A few dressed operators in place of all of T1 and T2: 7 electrons in 6 orbitals of the radical [SiH2]=C[S]

The radical CH₃SSi (SMILES [SiH2]=C[S]). It lies in the xy plane. Bond lengths in Å: Si–C 1.80; C–S 1.69. We keep 7 electrons in 6 localized ROHF/6-31G* orbitals of the doublet, and freeze the other 32. Filled in the mean field: 1 = σ(C–S), 2 = πz(C–S), 3 = p(S). Half filled: 4 = pz(Si) − pz(S). Empty: 5 = πz*(Si–C–S), 6 = σ*(C–S).

H = Σ h_pq E_pq + ½ Σ (pq|rs)(E_pq E_rs − δ_qr E_ps), where E_pq = a_p†a_q + b_p†b_q, and a and b annihilate up and down electrons. Our bounds are for this finite model, defined by these rounded integrals, with h_pq = h_qp, (pq|rs) = (qp|rs) = (rs|pq) and all others zero. Repulsion integrals under 2 were replaced by their mean field. All energies are in millihartree.
h11 = −3309, h22 = −2467, h33 = −2462, h44 = −1827, h55 = −1986, h66 = −2327, h13 = −1, h16 = 15, h24 = 239, h25 = 155, h45 = 416
(11|11) = 667, (11|22) = 425, (11|33) = 392, (11|44) = 282, (11|55) = 388, (11|66) = 551, (22|22) = 367, (22|33) = 328, (22|44) = 276, (22|55) = 341, (22|66) = 393, (33|33) = 460, (33|44) = 256, (33|55) = 262, (33|66) = 388, (44|44) = 281, (44|55) = 281, (44|66) = 275, (55|55) = 376, (55|66) = 367, (66|66) = 513
(12|12) = 42, (13|13) = 24, (14|14) = 5, (15|15) = 18, (16|16) = 123, (23|23) = 13, (24|24) = 67, (25|25) = 82, (26|26) = 20, (34|34) = 9, (35|35) = 5, (36|36) = 22, (45|45) = 70, (46|46) = 9, (56|56) = 22
(11|13) = −2, (11|16) = 53, (11|24) = −35, (11|25) = −75, (11|45) = −86, (22|16) = 19, (22|24) = −25, (22|25) = −45, (22|45) = −67, (33|16) = −64, (33|24) = −83, (33|25) = 25, (33|45) = −80, (44|13) = 5, (44|24) = 5, (44|25) = 3, (44|45) = 4, (55|16) = 69, (55|24) = 26, (55|25) = −79, (55|45) = −32, (66|13) = −2, (66|16) = 37, (66|24) = −41, (66|25) = −57, (66|45) = −89
(12|14) = −8, (12|15) = −16, (12|26) = −2, (12|46) = 15, (12|56) = −26, (13|24) = 4, (13|25) = 2, (13|36) = −19, (13|45) = 4, (14|15) = −3, (14|26) = 9, (14|46) = −5, (14|56) = 2, (15|26) = −14, (15|46) = −2, (15|56) = 15, (16|24) = 52, (16|25) = −73, (16|45) = 7, (23|34) = −10, (23|35) = 7, (24|25) = −40, (24|45) = 44, (25|45) = 16, (26|46) = −6, (26|56) = −5, (34|35) = −6, (46|56) = −10

Can we bound the energy E of the lowest doublet to within 0.4 with a few well-chosen sums of cubic operators? The variational 2-RDM (two-electron reduced density matrix) lower bound, or bootstrap, is a semidefinite program. Its unknowns are the one- and two-body moments (expectation values), and it minimizes ⟨H⟩ under conditions that the true state meets. The moments that it finds, the minimizer, need not be those of any state. They can be taken real, and averaged over spin rotations and the changes of orbitals' signs that leave H unchanged. For an open shell, averaging over rotations makes the program smaller but the bound weaker. We start with the sum rules ⟨N⟩ = 7, ⟨E_pq N⟩ = 7⟨E_pq⟩ and ⟨S²⟩ = ¾, and with ⟨O†O⟩ ≥ 0 for every O that removes two electrons (the P condition), adds two (Q) or moves one (G). The three-index conditions T1 and T2 are large, so we impose them only on a few chosen operators, such as eigenvectors of their matrices at the current minimizer. Each can give a separate inequality, or a row of a small matrix, which covers their combinations too. At each step we try further conditions, shortlist them by their results, and from that list keep the cheapest that meets the target, or else the cheapest that gains at least nine tenths as much as the best.

For orbital 1, say, α1 = a1†a1, β1 = b1†b1, α1′ = 1 − α1, n1 = E11, m1 = 2 − n1, q1 = n1 − 1, S1 is its spin, and z1 and d1 project on zero and double occupation. A configuration lists the number of electrons in each orbital. The upper bound comes from a trial state, here the lowest doublet eigenvector, at −10889.507. Its main configurations, with their weights rounded down, are 222100 91.9%, 212110 2.9%, 202120 1.9%, 112111 0.77%, 222010 0.55%, 202210 0.53%. Numbers are computed in floating point unless they are called proved. Proved bounds are rounded outwards. Unproved energies and gains can be off by 1 in their last digit, as we round them so that they add up. Working uses the printed numbers, an expectation value given without working uses the unrounded moments, and a 0 may be a small number rounded.

Step 1. P, Q and G give −10896.969, which leaves a gap of 7.462. We show a few of the moments, rounded, in units of 10⁻⁴. We mostly pick ones that differ a lot from the trial state's, or that a test below depends on.
moment | meaning | trial state | minimizer
d5 | πz*(Si–C–S) doubly occupied | 211 | 382
m1n5 | holes in σ(C–S) times electrons in πz*(Si–C–S) | 99 | 242
m1n6 | holes in σ(C–S) times electrons in σ*(C–S) | 283 | 371
m2n5 | holes in πz(C–S) times electrons in πz*(Si–C–S) | 1293 | 1680
S1·S4 | spin correlation of σ(C–S) and orbital 4 | −8 | 48
E52² | a pair from πz(C–S) to πz*(Si–C–S) | −2676 | −3074
E51E62 | electrons from σ(C–S) to πz*(Si–C–S) and from πz(C–S) to σ*(C–S) | −170 | 84
Against the trial state, the minimizer changes the terms of H that move no electrons by +6.97. Among the others, it saves most on moving two electrons from σ(C–S) and πz(C–S) to πz*(Si–C–S) and σ*(C–S) (−3.86), then a pair from πz(C–S) to πz*(Si–C–S) (−3.26), then two electrons from πz(C–S) and orbital 4 to πz*(Si–C–S) (−1.43).

Erdahl's T1 condition is ⟨O†O + OO†⟩ ≥ 0 for any sum O of products of three annihilators. The three-body terms cancel. T2 is like T1, but for products of a creator followed by two annihilators.
We count one eigenvector for each spin multiplet, and mark the quartets with a star. T1's lowest eigenvalues are −123, −94, −71, −63, −55, −47, −32, −28, −22, −22*, −19, −18. T2's lowest eigenvalues are −203, −198, −138, −116, −115, −110, −108, −105*, −96, −77*, −77, −73. The lowest eigenvector of T2 begins 0.49 a5†b5a4 + 0.43 b4†b5b2 − 0.32 a5†b4a4 + 0.28 b5†b5b4 + 0.24 a4†b5a2. These terms carry 66% of its weight, and on their own give ⟨O†O + OO†⟩ = 247, so the small terms are what makes it negative.

To find the numbered tests, we scan thousands of simple three-index inequalities at the minimizer, and pick a few that it breaks, favouring short ones with a large estimated gain.

(1) This tests the amplitude for moving an electron from orbital 4 to πz*(Si–C–S) with the T1 operators u = a1b4a6, v = a1a5b6 and w = b1a5a6, writing (u,v) for ⟨u†v + vu†⟩.
(u,u) = ⟨α1β4α6 + α1′β4′α6′⟩ = ⟨α1′ − α1′β4 − α1′α6 + β4α6⟩ = 119 − 79 − 116 + 57 = −19, which is already impossible
(v,v) = ⟨α1α5β6 + α1′α5′β6′⟩ = ⟨α1′ − α1′α5 − α1′β6 + α5β6⟩ = 119 − 43 − 69 + 79 = 86
(w,w) = ⟨β1α5α6 + β1′α5′α6′⟩ = ⟨β1′ − β1′α5 − β1′α6 + α5α6⟩ = 119 − 78 − 69 + 35 = 7
(u,v) = ⟨−a5†b6†b4a6⟩ = 33
(u,w) = ⟨−a5†b1†b4a1⟩ = −1
(v,w) = ⟨−a1†b6†b1a6⟩ = −46
For O = u − v − w, (O,O) = −19 + 86 + 7 − 2(33) − 2(−1) + 2(−46) = −82, which is impossible. The trial state gives 18.1.

T2′ extends T2 by letting each of its two squares add its own single annihilators, on any of the same orbitals, to O. Three sets in braces give the orbitals for each of O's three factors. Eigenvectors halfway to the trial state are taken at the mean of its moments and the minimizer's.
A condition's cost is its number of Lagrange multipliers: one for an equation or inequality, and r(r + 1)/2 for each spin block with r rows, which makes 2034 for P, Q and G. Its gain is the rise in the bound when we add it and solve again.
To search for good orbitals for a type of condition, we estimate the gains of many choices, solve with up to three of the most promising, and list the best. Other candidates may just take the orbitals of a numbered test. In all we solve with 12 conditions, and list 11.
condition | cost | gain
lowest T1 eigenvector | 1 | 0.530
(1) with any coefficients | 6 | 0.431
10 lowest T1 eigenvectors as separate inequalities | 10 | 1.461
10 lowest T2 eigenvectors as separate inequalities | 10 | 1.818
20 lowest T2 eigenvectors as separate inequalities | 20 | 1.923
10 lowest T2 eigenvectors as one matrix | 39 | 1.976
10 lowest T1 eigenvectors as one matrix | 46 | 2.208
10 lowest T1 eigenvectors halfway to the trial state as one matrix | 46 | 2.804
10 lowest T2 eigenvectors halfway to the trial state as one matrix | 46 | 2.536
T2′ on the commutators [H, a_p] | 171 | 0.000
T1 on {4,5}{1,2,4}{2,5,6} | 396 | 3.274
We keep T1 on {4,5}{1,2,4}{2,5,6}, and the gap falls to 4.188.

Step 2.
moment | meaning | trial state | minimizer
d6 | σ*(C–S) doubly occupied | 50 | 81
m3 | holes in p(S) | 10 | 140
m3n5 | holes in p(S) times electrons in πz*(Si–C–S) | 4 | 161
E52 | an electron from πz(C–S) to πz*(Si–C–S) | −377 | −374
E21E65 | electrons from σ(C–S) to πz(C–S) and from πz*(Si–C–S) to σ*(C–S) | 342 | 479

T1's lowest eigenvalues are −29, −29, −27, −22, −20, −20*, −14, −13, −13, −11, −7.6*, −6.1. T2's lowest eigenvalues are −58, −50, −48, −44, −43, −43, −40, −39, −38, −37*, −37, −35*. The lowest eigenvector of T2 begins 0.41 b1†b6b1 + 0.36 a6†b6a6 + 0.36 a1†b6a1 − 0.31 b3†b6b3 − 0.30 a3†b6a3. These terms carry 61% of its weight, and on their own give ⟨O†O + OO†⟩ = 280.

(2) This tests the amplitude for moving two electrons from σ(C–S) and πz*(Si–C–S) to πz(C–S) and σ*(C–S) with the T2 operators u = b6†a1a6 and v = b5†a2a6.
(u,u) = ⟨α1α6β6′ + α1′α6′β6⟩ = ⟨α6 − α1′α6 + α1′β6 − α6β6⟩ = 117 − 110 + 69 − 81 = −5, which is already impossible
(v,v) = ⟨α2β5′α6 + α2′β5α6′⟩ = ⟨α6 + α2′β5 − α2′α6 − β5α6⟩ = 117 + 355 − 36 − 62 = 374
(u,v) = ⟨−a2†b6†b5a1⟩ = −95
For O = 6u + v, (O,O) = 36(−5) + 374 + 12(−95) = −946, which is impossible. The trial state gives 151.

We solve with 11 conditions, and list 10.
condition | cost | gain
lowest T1 eigenvector | 1 | 0.404
(2) alone | 1 | 0.565
10 lowest T1 eigenvectors as separate inequalities | 10 | 1.157
10 lowest T2 eigenvectors as separate inequalities | 10 | 1.261
16 lowest T1 eigenvectors as separate inequalities | 16 | 1.160
20 lowest T2 eigenvectors as separate inequalities | 20 | 1.406
10 lowest T2 eigenvectors halfway to the trial state as one matrix | 39 | 1.845
10 lowest T1 eigenvectors as one matrix | 46 | 1.314
10 lowest T2 eigenvectors as one matrix | 46 | 1.398
T1 on {1}{1,2,4,5}{2,4,5,6} | 211 | 0.663
We keep the 10 lowest T2 eigenvectors halfway to the trial state as one matrix, and the gap falls to 2.343.

Step 3. The unit is now 10⁻⁵.
moment | meaning | trial state | minimizer
m3 | holes in p(S) | 97 | 972
z1 | σ(C–S) empty | 448 | 506
m3n5 | holes in p(S) times electrons in πz*(Si–C–S) | 41 | 995
S1·S2 | spin correlation of σ(C–S) and πz(C–S) | −373 | −496
E61E52 | electrons from σ(C–S) to σ*(C–S) and from πz(C–S) to πz*(Si–C–S) | 15522 | 16256

T1's lowest eigenvalues are −206, −142, −133, −107, −103, −82*, −59, −49, −44, −28, −13, −3.0*. T2's lowest eigenvalues are −298, −291, −268, −232, −214, −213*, −207, −173, −169*, −148, −143, −135. The lowest eigenvector of T2 begins 0.51 a2†a4b2 + 0.36 a2†b4a4 + 0.31 b2†b4b2 − 0.22 a5†b5a4 − 0.20 a2†b4a2. These terms carry 57% of its weight, and on their own give ⟨O†O + OO†⟩ = 2222.

(3) This tests the spins and occupations of σ(C–S), πz(C–S) and σ*(C–S) with the T2 operators u = b1†a1a2, v = b6†a2a6 and w = b1†a1a4.
(u,u) = ⟨α1β1′α2 + α1′β1α2′⟩ = ⟨β1′ − α1′β1′ + α1′α2′ − β1′α2′⟩ = 1032 − 506 + 166 − 496 = 196
(v,v) = ⟨α2α6β6′ + α2′α6′β6⟩ = ⟨α6 − α2′α6 + α2′β6 − α6β6⟩ = 1159 − 281 + 464 − 558 = 784
(w,w) = ⟨α1β1′α4 + α1′β1α4′⟩ = ⟨α1′ − α1′β1′ − α1′α4 + β1′α4⟩ = 1032 − 506 − 570 + 508 = 464
(u,v) = ⟨a1†b6†b1a6⟩ = 455
(u,w) = ⟨−a4†a2α1′ + a4†a2β1′⟩ = −(−118) + (−14) = 104
(v,w) = 0
For O = 5u − 3v − w, (O,O) = 25(196) + 9(784) + 464 − 30(455) − 10(104) + 6(0) = −2270, which is impossible. The trial state gives 889.

We solve with 11 conditions, and list 10.
condition | cost | gain
lowest T1 eigenvector | 1 | 0.204
lowest T2 eigenvector | 1 | 0.117
(3) with any coefficients | 6 | 0.061
10 lowest T1 eigenvectors as separate inequalities | 10 | 0.338
10 lowest T2 eigenvectors as separate inequalities | 10 | 0.294
10 lowest T2 eigenvectors as one matrix | 39 | 0.354
10 lowest T1 eigenvectors as one matrix | 46 | 0.541
12 lowest T1 eigenvectors as one matrix | 58 | 0.554
10 lowest T2 eigenvectors in one matrix with those kept | 146 | 0.476
T2 on {1,2,5,6}†{1}{5,6} | 172 | 0.226
We keep the 10 lowest T1 eigenvectors as one matrix, and the gap falls to 1.802.

Step 4. The unit is now 10⁻⁴.
moment | meaning | trial state | minimizer
m3 | holes in p(S) | 10 | 81
z1 | σ(C–S) empty | 45 | 50
m3n5 | holes in p(S) times electrons in πz*(Si–C–S) | 4 | 63
S1·S6 | spin correlation of σ(C–S) and σ*(C–S) | −62 | −70
E61E52 | electrons from σ(C–S) to σ*(C–S) and from πz(C–S) to πz*(Si–C–S) | 1552 | 1640
Against the trial state, the minimizer changes the terms of H that move no electrons by +3.46. Among the others, it saves most on moving two electrons from σ(C–S) and πz(C–S) to πz*(Si–C–S) and σ*(C–S) (−1.23), then an electron from πz(C–S) to πz*(Si–C–S) (−1.10), then a pair from πz(C–S) to πz*(Si–C–S) (−0.67).

T1's lowest eigenvalues are −17, −11, −11, −7.2, −6.7, −4.8, −4.4, −2.8*, −2.5, −1.1, −0.6, −0.2*. T2's lowest eigenvalues are −19, −19, −15, −15, −14, −14, −13*, −12, −12, −11, −10*, −10. The lowest eigenvector of T2 begins 0.55 a6†b5a5 − 0.40 a1†b5a2 + 0.35 a1†a5b2 − 0.21 a1†b1a1 − 0.18 a6†b5a4. These terms carry 66% of its weight, and on their own give ⟨O†O + OO†⟩ = 476.

(4) This tests the amplitude for moving two electrons from σ(C–S) and πz*(Si–C–S) to πz(C–S) and σ*(C–S) with the T2 operators u = b1†a1a6, v = b2†a1a5 and w = b2†a1a4.
(u,u) = ⟨α1β1′α6 + α1′β1α6′⟩ = ⟨α1′ − α1′β1′ − α1′α6 + β1′α6⟩ = 100 − 50 − 100 + 54 = 4
(v,v) = ⟨α1β2′α5 + α1′β2α5′⟩ = ⟨α1′ − α1′β2′ − α1′α5 + β2′α5⟩ = 100 − 44 − 20 + 344 = 380
(w,w) = ⟨α1β2′α4 + α1′β2α4′⟩ = ⟨α1′ − α1′β2′ − α1′α4 + β2′α4⟩ = 100 − 44 − 60 + 245 = 241
(u,v) = ⟨−a6†b2†b1a5⟩ = −59
(u,w) = ⟨−a6†b2†b1a4⟩ = 26
(v,w) = ⟨−a5†a4α1′ + a5†a4β2′⟩ = −(−8) + (−81) = −73
For O = 16u + 2v − w, (O,O) = 256(4) + 4(380) + 241 + 64(−59) − 32(26) − 4(−73) = −1531, which is impossible. The trial state gives 966. Mixing in 1531/2497 ≈ 61% of the trial state would repair it, so alone it can close at most that much of the gap.

We solve with 12 conditions, and list 10.
condition | cost | gain
lowest T1 eigenvector | 1 | 0.070
lowest T2 eigenvector | 1 | 0.090
(4) alone | 1 | 0.085
10 lowest T1 eigenvectors as separate inequalities | 10 | 0.140
10 lowest T2 eigenvectors as separate inequalities | 10 | 0.203
10 lowest T1 eigenvectors as one matrix | 46 | 0.168
10 lowest T2 eigenvectors as one matrix | 46 | 0.257
10 lowest T2 eigenvectors in one matrix with those kept | 159 | 0.376
T2 on {1,6}†{1,6}{2,5} | 172 | 0.166
10 lowest T1 eigenvectors in one matrix with those kept | 174 | 0.295
We keep the 10 lowest T2 eigenvectors in one matrix with those kept, and the gap falls to 1.426.

Step 5.
moment | meaning | trial state | minimizer
d6 | σ*(C–S) doubly occupied | 50 | 56
m3 | holes in p(S) | 10 | 39
m3n5 | holes in p(S) times electrons in πz*(Si–C–S) | 4 | 32
S1·S6 | spin correlation of σ(C–S) and σ*(C–S) | −62 | −72
E61E52 | electrons from σ(C–S) to σ*(C–S) and from πz(C–S) to πz*(Si–C–S) | 1552 | 1655

T1's lowest eigenvalues are −7.0, −6.1, −6.1, −5.1, −4.8, −3.4, −2.9, −2.3*, −1.6, −1.3*, −1.3, −0.5. T2's lowest eigenvalues are −12, −11, −11, −10, −9.4, −8.8, −8.5, −8.5, −8.0, −7.8, −7.2, −6.4. The lowest eigenvector of T2 begins 0.38 a1†b5a2 − 0.36 a6†b5a5 − 0.34 a1†a5b2 + 0.23 a1†b1a1 − 0.21 a1†b6a1. These terms carry 49% of its weight, and on their own give ⟨O†O + OO†⟩ = 973.

(5) This tests the spins and occupations of σ(C–S), πz(C–S) and σ*(C–S) with the T2 operators u = b1†a1a2 and v = b6†a2a6.
(u,u) = ⟨α1β1′α2 + α1′β1α2′⟩ = ⟨β1′ − α1′β1′ + α1′α2′ − β1′α2′⟩ = 101 − 47 + 16 − 42 = 28
(v,v) = ⟨α2α6β6′ + α2′α6′β6⟩ = ⟨α6 − α2′α6 + α2′β6 − α6β6⟩ = 110 − 24 + 41 − 56 = 71
(u,v) = ⟨a1†b6†b1a6⟩ = 48
For O = 3u − 2v, (O,O) = 9(28) + 4(71) − 12(48) = −40, which is impossible. The trial state gives 36.

We solve with 12 conditions, and list 10.
condition | cost | gain
(5) with any coefficients | 3 | 0.012
10 lowest T1 eigenvectors as separate inequalities | 10 | 0.058
10 lowest T2 eigenvectors as separate inequalities | 10 | 0.054
13 lowest T1 eigenvectors as separate inequalities | 13 | 0.058
10 lowest T1 eigenvectors as one matrix | 39 | 0.078
10 lowest T2 eigenvectors halfway to the trial state as one matrix | 46 | 0.123
10 lowest T2 eigenvectors as one matrix | 55 | 0.074
10 lowest T1 eigenvectors in one matrix with those kept | 159 | 0.124
T2 on {1,6}†{1,6}{2,5} | 172 | 0.077
10 lowest T2 eigenvectors in one matrix with those kept | 384 | 0.159
We keep the 10 lowest T2 eigenvectors in one matrix with those kept, and the gap falls to 1.267.

Step 6.
moment | meaning | trial state | minimizer
m3 | holes in p(S) | 10 | 41
q4 | excess electrons in orbital 4 | 40 | 57
m3n5 | holes in p(S) times electrons in πz*(Si–C–S) | 4 | 33
E61E42 | electrons from σ(C–S) to σ*(C–S) and from πz(C–S) to orbital 4 | −680 | −723
E61E52 | electrons from σ(C–S) to σ*(C–S) and from πz(C–S) to πz*(Si–C–S) | 1552 | 1657

T1's lowest eigenvalues are −5.1, −3.9, −2.8, −2.4, −2.1*, −1.7, −1.6, −1.3*, −1.1, −0.2. T2's lowest eigenvalues are −8.2, −8.0, −6.7, −6.2, −5.5, −5.0, −4.8, −4.3, −4.0, −3.8, −3.6*, −3.4. The lowest eigenvector of T2 begins 0.53 b2†b6b1 + 0.32 b4†b6b1 + 0.32 a2†a6b1 − 0.28 b2†b6b3 − 0.24 b4†b5b2. These terms carry 62% of its weight, and on their own give ⟨O†O + OO†⟩ = 19.

We solve with 9 conditions, and list 8.
condition | cost | gain
10 lowest T1 eigenvectors as separate inequalities | 10 | 0.077
10 lowest T2 eigenvectors as separate inequalities | 10 | 0.048
10 lowest T1 eigenvectors as one matrix | 39 | 0.101
10 lowest T2 eigenvectors as one matrix | 55 | 0.065
20 lowest T2 eigenvectors as one matrix | 126 | 0.089
10 lowest T1 eigenvectors in one matrix with those kept | 159 | 0.134
T2 on {1,6}†{1,6}{2,5} | 172 | 0.030
10 lowest T2 eigenvectors in one matrix with those kept | 709 | 0.162
We keep the 10 lowest T2 eigenvectors in one matrix with those kept, and the gap falls to 1.105.

We stop here, at our limit of six steps.

These six additions cost 1733, and fall short of the target. Leaving out each addition in turn would lose 0.371, 0.000, 0.180, 0.000, 0.000 and 0.162. For comparison, P, Q and G would leave 1.747 with all of T1 at a cost of 2695, or 0.238 with all of T2′ at a cost of 30201.

For the member of the multiplet with Sz = S, which S₊ annihilates, instead of the average over rotations, P, Q and G alone would cost 5772 and leave an energy gap of 2.567.

For the conditions that we kept, the Lagrange multipliers write H as a constant plus terms with nonnegative expectation values (a sum-of-squares certificate, too long to print). Rounding them and the trial state, checking in exact arithmetic and rounding the result outwards proves −10890.612 ≤ E ≤ −10889.506.
Evaluating the certificate in the trial state shows where the remaining gap is, rounded so as to add up: 0.040 in P, 0.091 in Q, 0.471 in G, 0.059 in T1 on {4,5}{1,2,4}{2,5,6}, 0.086 in step 3's addition, 0.017 in step 4's addition, 0.017 in step 5's addition and 0.324 in step 6's addition. The other condition has under 0.001.